Bazley against Temple for masses 2, 1 and 200 and charges −3/4, −1 and 10

In the 3D continuum (ħ = 1), three particles with masses 2, 1 and 200 and charges −3/4, −1 and 10 have
H = p₁²/4 + p₂²/2 + p₃²/400 + 3/(4r₁₂) − 15/(2r₁₃) − 10/r₂₃.
E is the bottom of the spectrum at zero total momentum.

Final and intermediate bounds are rounded outwards (lower ones down, upper ones up), with the masses around a fixed centre rounded up. Gaps come from the printed bounds.

1. Bazley's projection. Since p₃² = (p₁ + p₂)² = p₁²/2 − p₂² + 2((1/2)p₁ + p₂)², the kinetic energy is at least that of masses 2.00 and 1.01 around a fixed centre. Without 3/(4r₁₂) the ground state is exp(−15r₁₃ − 10.1r₂₃), at −225/4 − 101/2 = −427/4, and the next level is 303/8 higher. That alone gives E ≥ −106.75. The bare ground state has ⟨r₁₂⟩ = 3/30 + 3/20.2 − (3·15² + 7·15·10.1 + 3·10.1²)/(2·25.1³) ≤ 0.1840, so by Cauchy–Schwarz 3/(4r₁₂) is at least (3/4)/0.1840 times its projector. That lifts this one state and leaves the next level where it is.
E ≥ −427/4 + min((3/4)/0.1840, 303/8) = −4723/46 ≥ −102.674. It also shows that H's second level is at least −68.875.

2. Unscreened exponents. For ψ = exp(−14.9r₁₃ − 9.95r₂₃),
Hψ/ψ = −105.80628125 + 0.0245/r₁₃ − 0.00025/r₂₃ + 3/(4r₁₂) − 0.741275·cos θ, with θ the angle at 3.
1/r₁₃ has mean and standard deviation 14.9, and 1/r₂₃ has 9.95; cos θ has mean 0 and variance 1/3. These are independent. Particle 2's cloud has the potential 1/r − (9.95 + 1/r)e^(−19.9r), and ⟨1/r₁₂²⟩ = ∫k dk/((1 + k²/888.04)(1 + k²/396.01))².
⟨1/r₁₂⟩ = 14.9·9.95·(14.9² + 3·14.9·9.95 + 9.95²)/24.85³ ≈ 7.398314
⟨1/r₁₂²⟩ = 2·148.255²·321.0125/123.0075² − 8·148.255⁴·ln(14.9/9.95)/123.0075³ ≈ 94.15741, so Var(1/r₁₂) ≈ 39.422
⟨1/(r₁₂r₁₃)⟩ = 14.9²·9.95·34.8/24.85² ≈ 124.4864, so their covariance is about 14.252
⟨1/(r₁₂r₂₃)⟩ = 9.95²·14.9·39.75/24.85² ≈ 94.95477, so their covariance is about 21.342
⟨cos θ/r₁₂⟩ = 148.255²/24.85³ ≈ 1.4323
H's mean is −105.80628125 + 0.0245·14.9 − 0.00025·9.95 + (3/4)·7.398314, between −99.895 and −99.894, so E ≤ −99.894. Its variance, about (0.0245·14.9)² + (0.00025·9.95)² + 0.741275²/3 + (9/16)·39.422 + 0.03675·14.252 − 0.000375·21.342 − 1.1119125·1.4323, is at most 21.42.
Temple's inequality, mean − variance/(second level − mean), gives E ≥ −99.895 − 21.42/(99.894 − 68.875) ≥ −100.586.

3. Screened exponents. For ψ = exp(−14.6r₁₃ − 9.6r₂₃),
Hψ/ψ = −100.1333 − 0.127/r₁₃ − 0.352/r₂₃ + 3/(4r₁₂) − 0.7008·cos θ.
1/r₁₃ has mean and standard deviation 14.6, and 1/r₂₃ has 9.6.
⟨1/r₁₂⟩ = 14.6·9.6·(14.6² + 3·14.6·9.6 + 9.6²)/24.2³ ≈ 7.17786
⟨1/r₁₂²⟩ = 2·140.16²·305.32/121² − 8·140.16⁴·ln(14.6/9.6)/121³ ≈ 88.6828, so Var(1/r₁₂) ≈ 37.161
⟨1/(r₁₂r₁₃)⟩ = 14.6²·9.6·33.8/24.2² ≈ 118.104, so their covariance is about 13.307
⟨1/(r₁₂r₂₃)⟩ = 9.6²·14.6·38.8/24.2² ≈ 89.1449, so their covariance is about 20.237
⟨cos θ/r₁₂⟩ = 140.16²/24.2³ ≈ 1.3861
H's mean is −100.1333 − 0.127·14.6 − 0.352·9.6 + (3/4)·7.17786, between −99.984 and −99.983, so E ≤ −99.983. Its variance, about (0.127·14.6)² + (0.352·9.6)² + 0.7008²/3 + (9/16)·37.161 − 0.1905·13.307 − 0.528·20.237 − 1.0512·1.3861, is at most 21.25.
Temple's inequality gives E ≥ −99.984 − 21.25/(99.983 − 68.875) ≥ −100.668.

4. Retuned exponents, aimed at Temple's bound. For ψ = exp(−14.8r₁₃ − 9.8r₂₃),
Hψ/ψ = −103.5677 − 0.026/r₁₃ − 0.151/r₂₃ + 3/(4r₁₂) − 0.7252·cos θ.
1/r₁₃ has mean and standard deviation 14.8, and 1/r₂₃ has 9.8.
⟨1/r₁₂⟩ = 14.8·9.8·(14.8² + 3·14.8·9.8 + 9.8²)/24.6³ ≈ 7.30903
⟨1/r₁₂²⟩ = 2·145.04²·315.08/123² − 8·145.04⁴·ln(14.8/9.8)/123³ ≈ 91.9283, so Var(1/r₁₂) ≈ 38.506
⟨1/(r₁₂r₁₃)⟩ = 14.8²·9.8·34.4/24.6² ≈ 122.022, so their covariance is about 13.848
⟨1/(r₁₂r₂₃)⟩ = 9.8²·14.8·39.4/24.6² ≈ 92.5422, so their covariance is about 20.914
⟨cos θ/r₁₂⟩ = 145.04²/24.6³ ≈ 1.4131
H's mean is −103.5677 − 0.026·14.8 − 0.151·9.8 + (3/4)·7.30903, between −99.951 and −99.950, so E ≤ −99.950. Its variance, about (0.026·14.8)² + (0.151·9.8)² + 0.7252²/3 + (9/16)·38.506 − 0.039·13.848 − 0.2265·20.914 − 1.0878·1.4131, is at most 17.36.
Temple's inequality gives E ≥ −99.951 − 17.36/(99.950 − 68.875) ≥ −100.510.

Result: −100.510 ≤ E ≤ −99.983. Relative to the trial state's total binding, 99.983, the gaps are 6.8% (no repulsion), 2.7% (Bazley), 0.60% (Temple, unscreened exponents), 0.69% (Temple, screened exponents) and 0.53% (Temple, retuned exponents). A large basis gives −100.017 (uncertified), 0.493 above the lower bound and 0.034 below the upper. By Eckart's inequality, the ground state's weight in exp(−14.6r₁₃ − 9.6r₂₃) is at least (99.983 − 68.875)/(100.510 − 68.875) ≥ 0.983.

Second case. Three particles with masses 2, 1 and 200 and charges −1, −1 and 20 have
H = p₁²/4 + p₂²/2 + p₃²/400 + 1/r₁₂ − 20/r₁₃ − 20/r₂₃.

1. Bazley's projection. Since p₃² = (p₁ + p₂)² = p₁²/2 − p₂² + 2((1/2)p₁ + p₂)², the kinetic energy is at least that of masses 2.00 and 1.01 around a fixed centre. Without 1/r₁₂ the ground state is exp(−40r₁₃ − 20.2r₂₃), at −400 − 202 = −602, and the next level is 303/2 higher. That alone gives E ≥ −602. The bare ground state has ⟨r₁₂⟩ = 3/80 + 3/40.4 − (3·40² + 7·40·20.2 + 3·20.2²)/(2·60.2³) ≤ 0.08499, so by Cauchy–Schwarz 1/r₁₂ is at least 1/0.08499 times its projector.
E ≥ −602 + min(1/0.08499, 303/2) ≥ −590.24. It also shows that H's second level is at least −450.5.

2. Unscreened exponents. For ψ = exp(−39.6r₁₃ − 19.9r₂₃),
Hψ/ψ = −594.955425 − 0.002/r₁₃ − 0.0005/r₂₃ + 1/r₁₂ − 3.9402·cos θ, with θ the angle at 3.
1/r₁₃ has mean and standard deviation 39.6, and 1/r₂₃ has 19.9; cos θ has mean 0 and variance 1/3. These are independent. Particle 2's cloud has the potential 1/r − (19.9 + 1/r)e^(−39.8r), and ⟨1/r₁₂²⟩ = ∫k dk/((1 + k²/6272.64)(1 + k²/1584.04))².
⟨1/r₁₂⟩ = 39.6·19.9·(39.6² + 3·39.6·19.9 + 19.9²)/59.5³ ≈ 16.19249
⟨1/r₁₂²⟩ = 2·788.04²·1964.17/1172.15² − 8·788.04⁴·ln(39.6/19.9)/1172.15³ ≈ 457.3465, so Var(1/r₁₂) ≈ 195.15
⟨1/(r₁₂r₁₃)⟩ = 39.6²·19.9·79.4/59.5² ≈ 699.8904, so their covariance is about 58.668
⟨1/(r₁₂r₂₃)⟩ = 19.9²·39.6·99.1/59.5² ≈ 438.9763, so their covariance is about 116.75
⟨cos θ/r₁₂⟩ = 788.04²/59.5³ ≈ 2.9481
H's mean is −594.955425 − 0.002·39.6 − 0.0005·19.9 + 16.19249, between −578.86 and −578.85, so E ≤ −578.85. Its variance, about (0.002·39.6)² + (0.0005·19.9)² + 3.9402²/3 + 195.15 − 0.004·58.668 − 0.001·116.75 − 7.8804·2.9481, is at most 176.8.
Temple's inequality, mean − variance/(second level − mean), gives E ≥ −578.86 − 176.8/(578.85 − 450.5) ≥ −580.24.

3. Screened exponents. For ψ = exp(−39.4r₁₃ − 19.3r₂₃),
Hψ/ψ = −579.147125 − 0.103/r₁₃ − 0.6035/r₂₃ + 1/r₁₂ − 3.8021·cos θ.
1/r₁₃ has mean and standard deviation 39.4, and 1/r₂₃ has 19.3.
⟨1/r₁₂⟩ = 39.4·19.3·(39.4² + 3·39.4·19.3 + 19.3²)/58.7³ ≈ 15.8132
⟨1/r₁₂²⟩ = 2·760.42²·1924.85/1179.87² − 8·760.42⁴·ln(39.4/19.3)/1179.87³ ≈ 436.830, so Var(1/r₁₂) ≈ 186.77
⟨1/(r₁₂r₁₃)⟩ = 39.4²·19.3·78/58.7² ≈ 678.216, so their covariance is about 55.176
⟨1/(r₁₂r₂₃)⟩ = 19.3²·39.4·98.1/58.7² ≈ 417.834, so their covariance is about 112.64
⟨cos θ/r₁₂⟩ = 760.42²/58.7³ ≈ 2.8589
H's mean is −579.147125 − 0.103·39.4 − 0.6035·19.3 + 15.8132, between −579.04 and −579.03, so E ≤ −579.03. Its variance, about (0.103·39.4)² + (0.6035·19.3)² + 3.8021²/3 + 186.77 − 0.206·55.176 − 1.207·112.64 − 7.6042·2.8589, is at most 174.7.
Temple's inequality gives E ≥ −579.04 − 174.7/(579.03 − 450.5) ≥ −580.40.

4. Retuned exponents, aimed at Temple's bound. For ψ = exp(−39.5r₁₃ − 19.6r₂₃),
Hψ/ψ = −587.003525 − 0.0525/r₁₃ − 0.302/r₂₃ + 1/r₁₂ − 3.871·cos θ.
1/r₁₃ has mean and standard deviation 39.5, and 1/r₂₃ has 19.6.
⟨1/r₁₂⟩ = 39.5·19.6·(39.5² + 3·39.5·19.6 + 19.6²)/59.1³ ≈ 16.0035
⟨1/r₁₂²⟩ = 2·774.2²·1944.41/1176.09² − 8·774.2⁴·ln(39.5/19.6)/1176.09³ ≈ 447.063, so Var(1/r₁₂) ≈ 190.95
⟨1/(r₁₂r₁₃)⟩ = 39.5²·19.6·78.7/59.1² ≈ 689.049, so their covariance is about 56.911
⟨1/(r₁₂r₂₃)⟩ = 19.6²·39.5·98.6/59.1² ≈ 428.362, so their covariance is about 114.69
⟨cos θ/r₁₂⟩ = 774.2²/59.1³ ≈ 2.9036
H's mean is −587.003525 − 0.0525·39.5 − 0.302·19.6 + 16.0035, between −579.00 and −578.99, so E ≤ −578.99. Its variance, about (0.0525·39.5)² + (0.302·19.6)² + 3.871²/3 + 190.95 − 0.105·56.911 − 0.604·114.69 − 7.742·2.9036, is at most 137.6.
Temple's inequality gives E ≥ −579.00 − 137.6/(578.99 − 450.5) ≥ −580.08.

Result: −580.08 ≤ E ≤ −579.03. Relative to the trial state's total binding, 579.03, the gaps are 4.0% (no repulsion), 1.9% (Bazley), 0.21% (Temple, unscreened exponents), 0.24% (Temple, screened exponents) and 0.18% (Temple, retuned exponents). A large basis gives −579.08 (uncertified). By Eckart's inequality, the ground state's weight in exp(−39.4r₁₃ − 19.3r₂₃) is at least (579.03 − 450.5)/(580.08 − 450.5) ≥ 0.9918.